Finite-size gap criteria for an AKLT chain with biaxial anisotropy

On an infinite chain with the Cartesian spin-1 states |x⟩, |y⟩, |z⟩, Ω has amplitudes ⋯A(s₁)A(s₂)⋯, where
A(x) = [[0,3], [3,0]]
A(y) = [[0,4], [−4,0]]
A(z) = [[6,0], [0,−6]]
In H = Σhᵢ, each h projects 2 adjacent sites on the kernel of their density matrix in Ω. Bound the bulk gap Δ.

All bounds are rounded outwards (lower ones down, upper ones up). The percentage width comes from the printed bounds, as does the factor after “at least”, which is rounded down.

The entries of A(s₁)A(s₂) give the 2-site states that occur in Ω:
(1,1): 9|xx⟩ − 12|xy⟩ + 12|yx⟩ − 16|yy⟩ + 36|zz⟩
(1,2): −18|xz⟩ − 24|yz⟩ + 18|zx⟩ + 24|zy⟩
(2,1): 18|xz⟩ − 24|yz⟩ − 18|zx⟩ + 24|zy⟩
(2,2): 9|xx⟩ + 12|xy⟩ − 12|yx⟩ − 16|yy⟩ + 36|zz⟩
They span 4 of 9 dimensions. Products of length 2 span all 2×2 matrices and 3 sites have exactly 4 zero-energy states. So on any longer stretch those differ only by their end indices, and Ω is the infinite chain's only one. The range of h is the orthogonal complement, spanned by these vectors:
4|xx⟩ − |zz⟩; 9|yy⟩ + 4|zz⟩
|xy⟩ + |yx⟩
|xz⟩ + |zx⟩
|yz⟩ + |zy⟩

H² is H plus anticommutators, and only those of overlapping terms can be negative. Projectors obey {h₁,h₂} ≥ −c(h₁ + h₂), where c² is the largest eigenvalue x < 1 of h₁h₂. Its distinct blocks with such an x above 0:
On the 7 states connected to |xxx⟩ h₁ and h₂ have ranks 4 and 4; x = 1/4
On the 7 states connected to |xxy⟩ h₁ and h₂ have ranks 4 and 4; x = 1/4
On the 7 states connected to |xxz⟩ h₁ and h₂ have ranks 4 and 4; x = 1/4
On the 6 states connected to |xyz⟩ h₁ and h₂ have ranks 3 and 3; (4x − 1)²(x − 1) = 0; x = 1/4
So c ≤ 1/2: H² ≥ (1 − 2c)H just fails.

Finite-size criteria. Let εₘ be the least nonzero level of m consecutive terms. Here ε₆ ≥ 0.1482, so for weights wⱼ the translates of (Σwⱼhⱼ)² sum to at least ε₆(Σwⱼ)²H/6, by Cauchy–Schwarz. That sum counts the products of terms n apart with weight qₙ = Σwⱼwⱼ₊ₙ. Compared with q₁H², it lacks only products of commuting terms, which are ≥ 0, and h² = h bounds its excess.
Knabe's flat weights: w = (1, 1, 1, 1, 1, 1), q = (6, 5, 4, 3, 2, 1), so 5H² + H ≥ (6²/6)·0.1482H, which is empty unless ε₆ > 1/6.
Gosset and Mozgunov's j(m + 1 − j): w = (3, 5, 6, 6, 5, 3), q = (140, 126, 96, 61, 30, 9), so 126H² + 14H ≥ (28²/6)·0.1482H, and Δ ≥ 0.0425.

The transfer map E(X) = ΣA(s)XA(s)ᵀ is [[36,25], [25,36]] on X₁₁,X₂₂ and [[−36,−7], [−7,−36]] on X₁₂,X₂₁. From (x + 43)(x + 29)(x − 11)(x − 61) = 0 its top eigenvalue is λ = 61, with left eigenvector L = diag(1, 1) and right R = diag(1, 1). The next in modulus is −43, so the correlation length is 2.86.

One site has density matrix [[9,0,0], [0,16,0], [0,0,36]]/61. A single mode Σₓe^(ikx)(Oₓ − ⟨O⟩)Ω is orthogonal to Ω, so Δ is at most its energy f/S, where f and S are the Fourier sums over all x of ⟨O₀†HOₓ⟩ and of the connected Cₓ = ⟨O₀†Oₓ⟩. Cₓ and S come from unrounded values. Leaving out each O that repeats a bound:
O | ⟨O⟩ | C₀, C₁, C₂ | f | k | S | Δ ≤
|x⟩⟨x| | 9/61 | 468/3721, 0, 0 | 0.1671 − 0.08440 cos k | 0 | 468/3721 | 0.658
|x⟩⟨y| | 0 | 16/61, −144/3721, −0.00698 | 1805632/6076393 − (969536/6076393) cos k | 0 | 256/1525 | 50/61
|x⟩⟨z| | 0 | 36/61, −324/3721, 0.0414 | 0.6686 + 0.02799 cos k | π | 225/244 | 0.695
|y⟩⟨y| | 16/61 | 720/3721, 0, 0 | 0.3095 − 0.07747 cos k | 0 | 720/3721 | 1.20
|y⟩⟨z| | 0 | 36/61, −576/3721, 0.109 | 0.696 + 0.000160 cos k | π | 100/61 | 0.425
|z⟩⟨x| | 0 | 9/61, −324/3721, 0.0414 | 0.0964 − 0.0529 cos k | π | 117/244 | 0.312
|z⟩⟨y| | 0 | 16/61, −576/3721, 0.109 | 0.171 − 0.0338 cos k | π | 80/61 | 0.157
|z⟩⟨z| | 36/61 | 900/3721, 0, 0 | 0.3856 − 0.09812 cos k | 0 | 900/3721 | 1.19
Optimizing a plane wave of one tensor B that replaces the A's on 1, 2, 3, 4, 5 sites (8, 24, 72, 216, 648 parameters, 2 s) gives Δ ≤ 0.0578, 0.0576, 0.0575, 0.0575, 0.0575 at k = π.

The lower bounds from each length follow, except Knabe's, which is never positive. A semidefinite program also finds a γ for which H² − γH splits into positive m-term pieces and positive distant products, so Δ ≥ γ.
m | largest matrix | εₘ ≥ | Gosset–Mozgunov | unknowns in the program | γ | seconds
2 | 7 | 1/2 | none | 6 | none | 0.01
3 | 21 | 0.3175 | 7/288 | 78 | 0.0395 | 0.06
4 | 61 | 0.2296 | 0.0352 | 780 | 0.0524 | 0.6
5 | 183 | 0.1796 | 0.0401 | 7260 | 0.0562 | 70
6 | 547 | 0.1482 | 0.0425 | – | not run | 1

So 0.0562 ≤ Δ ≤ 0.0575, a width of 2.3% of the upper bound. The level ε₆ exceeds Δ by a factor of at least 2.5.

Multiplying A(x) by t and rebuilding h gives these brackets, from γ on 4 terms and B on 4 sites:
t | correlation length | Δ
1/3 | 26.0 | 0.000644 to 0.000740
1/2 | 11.5 | 0.00326 to 0.00374
1 | 2.86 | 0.0524 to 0.0575
2 | 2.21 | 0.0915 to 0.0922
3 | 3.63 | 0.0327 to 0.0365